Ising model on the triangles-in-kagome lattice, with J₁, J₁′, J₂, W and h

The infinite triangles-in-kagome lattice has sites (2,0), (0,2), (2,2) of type A and (−1,−1), (2,−1), (1,1), (2,1), (−1,2), (1,2) of type B, repeated with periods (4,0) and (0,4), with metric R² = x² + xy + y². Each site has a spin σ = ±1, and H = Σ J σᵢσⱼ + Σ W σᵢσⱼσₖ − Σ h σᵢ, counting each pair once, with couplings labelled by symmetry class. W acts on every image of the equilateral triangle (2,0), (1,1), (2,1) (2/3 per site).

class | R² | example | pairs per site
1 | 1 | (2,0) to (1,1), A–B | 4/3
1′ | 1 | (1,1) to (2,1), B–B | 2/3
2 | 3 | (2,0) to (1,2), A–B | 2/3

Bound the ground-state energy per site, E₀, for (J₁, J₁′, J₂, W, h) = (−10, 8, 7, −2, 7), (8, 4, −4, 2, 1) and (3, −2, 1, −2, 1).

With spatial averages M = ⟨σ⟩, C = ⟨σᵢσⱼ⟩ and T = ⟨σᵢσⱼσₖ⟩, the energy per site is E = (4/3)J₁C₁ + (2/3)J₁′C₁′ + (2/3)J₂C₂ + (2/3)WT − (1/3)hM_A − (2/3)hM_B. An inequality that holds in every state of a small cluster can be averaged over all the cluster's symmetry images. That makes it a linear constraint on these moments in any configuration, periodic or not. Below, a, b, c, … are the values on a cluster's sites, in order, and brackets give the classes of their pairs. Each step adds a constraint that the last optimum violates, and minimizes E again. The steps were picked from a wider search, with the final certificate known.

For (−10, 8, 7, −2, 7), E = −(7/3)M_A − (14/3)M_B − (40/3)C₁ + (16/3)C₁′ + (14/3)C₂ − (4/3)T. Term by term, E ≥ −95/3 at the moments (M_A, M_B, C₁, C₁′, C₂, T) = (1, 1, 1, −1, −1, 1).
On the pair a (2,0), b (1,2) [types AB; in class 2], L₁ = ⟨(1−a)(1−b)⟩ = 1 − M_A − M_B + C₂ ≥ 0. It was −2 at the last optimum; now linear programming gives E ≥ −27 at (−1, 1, 1, −1, −1, 1).
On (1,1), (2,1) [types BB; in class 1′], L₂ = ⟨(1−a)(1−b)⟩ = 1 − 2M_B + C₁′ ≥ 0. It was −2; now E ≥ −74/3 at (0, 0, 1, −1, −1, 1).
On the equilateral triangle a (2,0), b (1,1), c (2,1) [types ABB; ab, ac in class 1; bc in 1′], ⟨(b+c−a)²⟩ = 3 − 4C₁ + 2C₁′ ≥ 1, as the sum is odd, so L₃ = 1 − 2C₁ + C₁′ ≥ 0. It was −2; now E ≥ −49/3 at (−1, 1, 1, 1, −1, 1).
On (2,0), (1,1), (1,2) [types ABB; ab in 1; bc in 1′; ac in 2], (a−b+c)² ≥ 1 gives L₄ = 1 − C₁ − C₁′ + C₂ ≥ 0. It was −2; now E ≥ −13 at (−1/3, 1/3, 1/3, −1/3, −1, 1).
The certificate is E + 13 = (7/3)L₁ + (7/6)L₂ + (35/6)L₃ + (5/3)L₄ + (2/3)(1 + C₂) + (4/3)(1 − T), in which no term is negative. From above, a search of periodic cells suggests σ = −1 only where x ≡ 2 mod 4 (9-site cell). Per cell 4 of 12, 4 of 6 and 6 of 6 pairs are antiparallel, which matches the optimum, so E₀ = −13.
Relative to the ordering energy (a uniformly random configuration’s energy minus this one’s), 13, the gap went 144%, 108%, 90%, 26%, 0, and dropping one constraint reopens it to 24% (L₁), 12% (L₂), 90% (L₃) or 26% (L₄). For general couplings the multipliers are h/3 on L₁, h/6 on L₂, (4J₁′ − 8J₁ − h)/18 on L₃, (h − 4J₁ − 4J₁′)/9 on L₄, (4J₁ + 4J₁′ + 6J₂ − 4h)/9 on (1 + C₂) and −2W/3 on (1 − T). Varying J₂ alone, the proof holds for J₂ ≥ 6. Below 6 the structure is beaten by σ = +1 everywhere, with moments (1, 1, 1, 1, 1, 1).

For (8, 4, −4, 2, 1), E = −(1/3)M_A − (2/3)M_B + (32/3)C₁ + (8/3)C₁′ − (8/3)C₂ + (4/3)T. With L₁ to L₄, E ≥ −53/3 at (1, 0, −1, −1, 1, −1).
On the sites of L₁, L₅ = ⟨(1−a)(1+b)⟩ = 1 − M_A + M_B − C₂ ≥ 0. It was −1; now E ≥ −52/3 at (0, 0, −1, −1, 1, −1).
On the sites of L₃, (a+b+c)² ≥ 1 gives L₆ = 1 + 2C₁ + C₁′ ≥ 0. It was −2; now E ≥ −13 at (1, 1, −1, 1, 1, −1).
On (2,0), (1,1) [types AB; in class 1], L₇ = ⟨(1−a)(1−b)⟩ = 1 − M_A − M_B + C₁ ≥ 0. It was −2; now E ≥ −37/3 at (−1, 1, −1, 1, 1, −1).
On the sites of L₄, (a+b−c)² ≥ 1 gives L₈ = 1 + C₁ − C₁′ − C₂ ≥ 0. It was −2; now E ≥ −79/9 at (1/3, 1/3, −1/3, −1/3, 1, −1).
The certificate is E + 79/9 = (1/6)L₂ + (77/18)L₆ + (1/3)L₇ + (16/9)L₈ + (8/9)(1 − C₂) + (4/3)(1 + T). Take σ = −1 only where x − y ≡ 0 mod 4 (9-site cell). Per cell 8 of 12, 4 of 6 and 0 of 6 pairs are antiparallel, which matches the optimum, so E₀ = −79/9.
Relative to the ordering energy, 79/9, the gap went 101%, 97%, 48%, 41%, 0, and dropping one constraint reopens it to 2.5% (L₂), 97% (L₆) or 41% (L₈). Dropping just L₇ costs nothing. As C₁ = −1/3 + (1/3)L₆ + (1/3)L₈ − (1/3)(1 − C₂), any configuration within ε of E₀ has −1/3 − (3/8)ε ≤ C₁ ≤ −1/3 + (3/16)ε.

For (3, −2, 1, −2, 1), E = −(1/3)M_A − (2/3)M_B + 4C₁ − (4/3)C₁′ + (2/3)C₂ − (4/3)T. With L₁ to L₈, E ≥ −23/3 at (−1, 1, −1, 1, −1, 1).
On (2,0), (1,1), (2,1) [types ABB; ab, ac in 1; bc in 1′; abc in T], L₉ = ⟨(1−a)(1−b)(1−c)⟩ = 1 − M_A − 2M_B + 2C₁ + C₁′ − T ≥ 0. It was −2; now E ≥ −7 at (1, −1, −1, 1, −1, 1).
The certificate is E + 7 = (1/3)L₉ + (10/3)(1 + C₁) + (5/3)(1 − C₁′) + (2/3)(1 + C₂) + (1 − T). Take σ = +1 on type A and σ = −1 on type B. Per cell 12 of 12, 0 of 6 and 6 of 6 pairs are antiparallel, which matches the optimum, so E₀ = −7.
Relative to the ordering energy, 7, the gap went 9.5%, 0, and dropping one constraint reopens it to 9.5% (L₉). For general couplings the multipliers are 0 on L₁, h/3 on L₉, (4J₁ − 2h)/3 on (1 + C₁), (h − 2J₁′)/3 on (1 − C₁′), 2J₂/3 on (1 + C₂) and (−2W − h)/3 on (1 − T). Varying h alone, the proof holds for 0 ≤ h ≤ 4. Above 4 the structure is beaten by σ = −1 on type A and σ = +1 on type B, with moments (−1, 1, −1, 1, −1, −1).

The searches whose results were kept took 0.3 s.